Orientation of ⁶³Cu¹²⁷I in 15 kV/cm

Treat ⁶³Cu¹²⁷I as a rigid linear rotor with B = 2.093 GHz. A static field of 15 kV/cm acts on its dipole of 4.34 D (B3LYP/def2-TZVPPD). The coupling is 0.5034 GHz per D·kV/cm. In units of B, rounded, with constants dropped and nuclear spin ignored,

H = J² − 15.7 cos θ,

where θ is the angle between axis and field. The angular momentum J has projection M = 0 on the field. Bound the lowest energy E in this sector, and its ⟨cos θ⟩. All claims are about this model, not about experiment.

Bounds, including derived ones and the tabulated min U and max U, are rounded outwards (lower ones down, upper ones up). Slacks come from the printed numbers.

Put c = cos θ and write the state's θ dependence as f(c). Then H takes f to −(1 − c²)f″ + 2cf′ + (−15.7c)f. Dropping the derivatives gives E ≥ −15.70, from c = 1. The field-free state f = 1 has ⟨c⟩ = 0 and ⟨c²⟩ = 1/3, so E ≤ 0.00.

For f = exp(∫W dc) the local energy is

U = −15.7c + 2cW − (1 − c²)(W′ + W²),

and Barta's inequalities put E between its least and greatest values on [−1, 1]. The least is concave in W, so finding a good polynomial W is a convex problem.

W = 2.5 gives U = −6.25 − 10.7c + 6.25c², with minimum −10.830 at c = 0.86.

W = 3.1473 − 0.6157c gives U ≈ −9.2898 − 5.52981c + 7.67931c² − 3.87559c³ + 0.37909c⁴, with minima −10.6368 at c = 0.67 and −10.6368 at c = 1.

W = 3.3786 − 1.1032c + 0.2695c² gives U ≈ −10.311738 − 2.027257c + 5.067222c² − 5.781918c³ + 2.965485c⁴ − 0.594625c⁵ + 0.07263c⁶, with minima −10.61364 at c = 0.47 and −10.61371 at c = 0.9.

In the table, Ritz's upper bound uses a polynomial f of one degree more than W. Degree 25 gives E ≤ −10.60947867, which is 10.6 below the field-free state's energy. Slack is the distance from min U up to that bound, relative to 10.6. The moments are those of the dual optimum, an uncertified distribution on the lowest points of U.

degree of W | min U | slack | max U | Ritz | ⟨c⟩ | ⟨c²⟩ | time
0 | −10.83 | 2.1% | 11 | −8.1 | 0.822 | 0.676 | 30 ms
1 | −10.637 | 0.26% | 9 | −10.15 | 0.820 | 0.700 | 70 ms
2 | −10.6138 | 0.041% | 7 | −10.560 | 0.821 | 0.703 | 100 ms
3 | −10.6105 | 0.0096% | 5 | −10.6066 | 0.821 | 0.703 | 100 ms
5 | −10.609566 | 0.00082% | 2 | −10.6094770 | 0.821 | 0.703 | 200 ms
7 | −10.609492 | 0.00013% | 0 | −10.60947867 | 0.821 | 0.703 | 400 ms
10 | −10.6094803 | 1.5×10⁻⁵% | −3.4 | −10.60947867 | 0.821 | 0.703 | 700 ms

The state of degree 25 has ⟨c⟩ = 0.821 and ⟨c²⟩ = 0.703. Altogether −10.6094803 ≤ E ≤ −10.60947867, or about −22.21 GHz for ⁶³Cu¹²⁷I. Barta's lower bound is closer than Ritz's upper one at degree 0, 1, 2 and 3. The constant W = 15.7/2 would make U flat, and the bound exact, if the cos²θ coupling were W² ≈ 61.6 in place of 0.

E is concave in the coupling x = 15.7 of cos θ, with slope −⟨cos θ⟩. Lower bounds on either side (each from its own W), with the Ritz bound at x (rounded up), therefore enclose the slope. W of degree 0 gives E ≥ −3.1 at x = 5.7 and E ≥ −19.3 at 25.7, so (−3.1 + 10.6)/10 ≤ ⟨cos θ⟩ ≤ (−10.6 + 19.3)/10, or 0.75 ≤ ⟨cos θ⟩ ≤ 0.87. W of degree 1 gives E ≥ −8.21 at x = 12.7 and E ≥ −13.13 at 18.7, so (−8.21 + 10.6)/3 ≤ ⟨cos θ⟩ ≤ (−10.6 + 13.13)/3, or 0.796 ≤ ⟨cos θ⟩ ≤ 0.844. W of degree 10 gives E ≥ −10.5848514 at x = 15.67 and E ≥ −10.6341143 at 15.73, so (−10.5848514 + 10.6094786)/0.03 ≤ ⟨cos θ⟩ ≤ (−10.6094786 + 10.6341143)/0.03, or 0.82090 ≤ ⟨cos θ⟩ ≤ 0.82119. The mean dipole of ⁶³Cu¹²⁷I along the field is between 3.5627 and 3.5640 D.

Gaps and ratios use the printed bounds unless stated. Intermediate decimals and uncertified values are each rounded from full precision. The final lower bound is the table's at degree 10.